Consistent marginals for a spin-½ Heisenberg strip with three sites and one pentagon per cell

Each cell n ∈ ℤ has spins aₙ, bₙ and cₙ of length ½ (ħ = 1), and

H = Σₙ [aₙ·bₙ + aₙ·cₙ + cₙ·aₙ₊₁ + bₙ·bₙ₊₁].

Bound the ground-state energy per cell, e, by requiring a cluster's density matrix to look translation invariant.

Gaps and percentages come from the printed, rounded numbers, unless stated otherwise.

On the consecutive sites b₁, c₁, a₂, b₂, c₂, a₃, b₃ (written b₁…b₃), sharing each term equally among its copies gives

K = (1/2) (a₂·b₂ + a₃·b₃ + c₁·a₂ + c₂·a₃ + b₁·b₂ + b₂·b₃) + a₂·c₂,

whose translates add up to H. The sectors of K begin at −1.675 for total spin ½ (14 multiplets), −1.303 for 3/2 (14), −0.503 for 5/2 (6) and 1 for 7/2 (1). So e ≥ −1.675 (bounds are verified and rounded outwards). Averaged over translations, the true state has the same reduced density matrix (marginal) on b₁…b₂ and b₂…b₃, and minimizing ⟨K⟩ under that condition raises the bound to −1.557. To see what matters, each row below requires one more operator to have the same mean on all its copies in the cluster. Each was picked for its gain and simplicity, from up to 13 tried at that step.

operator | copies' means in the previous optimal density matrix | e ≥ | part of the full gain so far | lost if only this row is dropped (from unrounded values)
aₙ·bₙ | −0.09, −0.64 | −1.585 | 76% | 76%
bₙ·cₙ | −0.10, 0.09 | −1.565 | 93% | 11%
cₙ·bₙ₊₁ | 0.049, 0.006 | −1.560 | 97% | 4%

The multipliers of these conditions add terms that cancel between translates. Rounded, they give the certificate

K′ = a₂·b₂ + a₂·c₂ + 0.5 c₁·a₂ + 0.5 c₂·a₃ + 0.5 b₁·b₂ + 0.5 b₂·b₃ − 0.25 b₁·c₁ + 0.25 b₂·c₂ + 0.25 c₁·b₂ − 0.25 c₂·b₃.

The sectors of K′ begin at −1.562 for total spin ½, −1.492 for 3/2, −0.858 for 5/2 and 1 for 7/2. So e ≥ −1.562. The last row's −1.560 uses the multipliers before rounding, and the full −1.557 uses all the conditions, in separate certificates.

On b₁…c₃, equal shares give −1.5780, and equal marginals on b₁…c₂ and b₂…c₃ give −1.4926.

operator | copies' means in the previous optimal density matrix | e ≥ | part of the full gain so far | lost if only this row is dropped (from unrounded values)
bₙ·cₙ | −0.08, −0.0004, 0.21 | −1.5256 | 61% | 7%
cₙ·aₙ₊₁ | −0.53, −0.37 | −1.5110 | 78% | 19%
cₙ·cₙ₊₁ | 0.196, 0.231 | −1.5066 | 84% | 5%
(bₙ·cₙ)(aₙ₊₁·bₙ₊₁) | 0.091, 0.068 | −1.5047 | 86% | 4%
bₙ·cₙ₊₁ | −0.013, 0.023 | −1.5034 | 87% | 4%
cₙ·bₙ₊₁ | 0.039, 0.001 | −1.5014 | 90% | 3%
(cₙ·aₙ₊₁)(bₙ₊₁·cₙ₊₁) | 0.026, 0.034 | −1.5010 | 90% | 0.5%

Rounded, the multipliers of these conditions give

K″ = 0.5 a₂·b₂ + 0.5 a₃·b₃ + 0.5 a₂·c₂ + 0.5 a₃·c₃ + 0.25 c₁·a₂ + 0.75 c₂·a₃ + 0.5 b₁·b₂ + 0.5 b₂·b₃ + 0.05 b₁·c₁ − 0.35 b₂·c₂ + 0.3 b₃·c₃ − 0.2 c₁·c₂ + 0.2 c₂·c₃ + 0.25 (b₁·c₁)(a₂·b₂) − 0.25 (b₂·c₂)(a₃·b₃) − 0.15 b₁·c₂ + 0.15 b₂·c₃ + 0.1 c₁·b₂ − 0.1 c₂·b₃ − 0.1 (c₁·a₂)(b₂·c₂) + 0.1 (c₂·a₃)(b₃·c₃).

The lowest sectors of K″ begin at −1.491 for total spin 0, −1.50292 for 1 and −1.293 for 2. So e ≥ −1.5030. The last row's −1.5010 uses the multipliers before rounding, and the full −1.4926 uses all the conditions, in separate certificates.

Matrix-product states of bond dimension χ give e ≤ −1.199 (χ = 2), −1.353 (χ = 4), −1.380 (χ = 8), −1.392 (χ = 16) and −1.395 (χ = 32). The best product state found has −0.832, so the correlation energy is about 0.563. The table's three lower bounds impose no condition, equal means for the terms of H, and equal marginals. The gap from the third to −1.395 is given relative to the correlation energy.

best cluster tried of each length | states | no condition | terms of H | marginals | gap | time
a₁…b₂ | 32 | −1.781 | −1.781 | −1.781 | 69% | 0.03 s
a₁…c₂ | 64 | −1.783 | −1.781 | −1.781 | 69% | 0.04 s
b₁…b₃ | 128 | −1.675 | −1.578 | −1.557 | 29% | 0.03 s
b₁…c₃ | 256 | −1.5780 | −1.521 | −1.4926 | 17% | 0.05 s
a₁…c₃ | 512 | −1.599 | −1.516 | −1.480 | 15% | 0.1 s
c₁…c₄ | 1024 | −1.552 | −1.497 | −1.460 | 12% | 0.2 s
a₁…b₄ | 2048 | −1.532 | −1.470 | −1.459 | 11% | 1 s
a₁…c₄ | 4096 | −1.524 | −1.469 | −1.459 | 11% | 8 s

Hence −1.459 ≤ e ≤ −1.395. The lower bound comes from the marginals on a₁…b₄, by a separate certificate that is not printed. On a₁…c₄, operators outside H close 14% of the gap left at −1.469.

uncertified mean | optimum on 7 spins | on 12 | trial state
aₙ·bₙ | −0.116 | −0.094 | −0.149
aₙ·cₙ | −0.481 | −0.443 | −0.418
cₙ·aₙ₊₁ | −0.478 | −0.443 | −0.419
bₙ·bₙ₊₁ | −0.482 | −0.479 | −0.409
bₙ·cₙ | 0.016 | 0.006 | 0.029
cₙ·bₙ₊₁ | 0.029 | 0.006 | 0.029

The optimum has entropy 1.04 bits on b₁…b₃ but 2.42 on b₁…b₂, a drop that no translation-invariant state can have. On a₁…c₄ the drop is 2.3 bits.